A screened interlayer exciton

For layers 1 apart with screening length r₀ = 10, the attraction is modelled as v = ∫₀^∞ e^(−t) dt/√(r² + 1 + 100t²). In excitonic units the relative motion in the continuum plane has H = −½∇² + V, with V = −v. Enclose E, the second level with angular momentum m = 1.

Bounds are rounded outwards (lower ones down, upper ones up), and coefficients so as to lower each tangent and raise the parabola. Gaps and percentages come from the printed numbers.

On radial functions, with measure r dr, H = −½(d²/dr² + (1/r)d/dr) + 0.5/r² + V. Near 0, v ≈ 0.2510, and far out v ≈ 1/r − 100.5/r³. Since V ≥ −1/r, the Coulomb level with one node, n = 5/2, gives E ≥ −1²/(2·2.5²) = −2/25. V is convex in 1/r, so it lies above its tangent at r = 11, −0.01922 − 0.5612/r. Hence E ≥ −0.01922 − 0.5612²/(2·2.5²) ≥ −0.04442. V is concave in r², so it lies below the parabola −0.06 + 0.00004031r² that touches at r = 21. Its frequency is ω = √0.00008062, so E ≤ −0.06 + 4ω ≤ −0.024.

Some values, each from the unrounded v:
r | r·v | V | tangent | parabola
0.5 | 0.120 | −0.241 | −1.14 | −0.0600
2 | 0.361 | −0.180 | −0.300 | −0.0598
4 | 0.529 | −0.132 | −0.160 | −0.0594
9 | 0.728 | −0.0809 | −0.0816 | −0.0567
10 | 0.752 | −0.0752 | −0.0753 | −0.0560
20 | 0.880 | −0.0440 | −0.0473 | −0.0439
30 | 0.930 | −0.0310 | −0.0379 | −0.0237
40 | 0.954 | −0.0239 | −0.0333 | 0.00450
90 | 0.989 | −0.0110 | −0.0255 | 0.267

Temple's E ≥ ⟨H⟩ − variance/(ρ − ⟨H⟩) needs a floor ρ under all but two levels of m = 1. The tangent at r = 17, with n = 7/2, gives −0.00974 − 0.6894²/(2·3.5²) ≥ −0.02914. That is used as ρ.

Lehmann's and Ritz's bounds from r (1 + αr)exp(−αr), with a geometric sequence of α chosen afresh in each row. The moments (uncertified) are Ritz's, and the variance is that of the mixture with the highest Temple bound. Gaps are relative to the binding at the best upper bound.
functions | first α | ratio | ⟨r⟩ | ⟨v⟩ | variance | lower | upper | gap/binding | seconds, given the α
2 | 0.2 | 1.5 | 18.6 | 0.0557 | 4.1e-6 | −0.03702 | −0.03645 | 0.016 | 0.01
3 | 0.24 | 1.2 | 17.8 | 0.0573 | 5.6e-8 | −0.0365755 | −0.0365686 | 1.9e-4 | 0.02
4 | 0.2 | 1.2 | 17.7 | 0.0575 | 1.9e-8 | −0.0365734 | −0.0365709 | 6.8e-5 | 0.02
6 | 0.2 | 1.2 | 17.7 | 0.0575 | 1.2e-8 | −0.0365727 | −0.0365710 | 4.6e-5 | 0.02
9 | 0.2 | 1.2 | 17.7 | 0.0575 | 1.2e-9 | −0.03657119 | −0.03657103 | 4.4e-6 | 0.04
13 | 0.08 | 1.3 | 17.7 | 0.0575 | 3.4e-12 | −0.03657103255 | −0.03657103208 | 1.3e-8 | 0.05

So −0.03657103255 ≤ E ≤ −0.03657103208. Half of the variance comes from r < 6.7 with two functions, and from r < 32 with 13. Relative to the binding energy, the earlier lower bounds fall short of the best upper one by 119% (Coulomb) and 21% (tangent).

Some low levels:
m, level | tangent | parabola | lower | upper
0, 1 | −0.1494 | −0.101 | −0.121015 | −0.121014
1, 1 | −0.0741 | −0.0564 | −0.067382 | −0.067381
0, 2 | −0.0741 | −0.0356 | −0.052668 | −0.052667
2, 1 | −0.04442 | −0.0356 | −0.041980 | −0.041979
1, 2 | −0.04442 | −0.024 | −0.036572 | −0.036571
0, 3 | −0.04442 | −0.01709 | −0.030360 | −0.030359
So 2p lies at least 0.0147 below 2s, with which 1/r makes it degenerate. The first two s levels' upper bounds give binding energies in the ratio 2.3, against 9 for 1/r.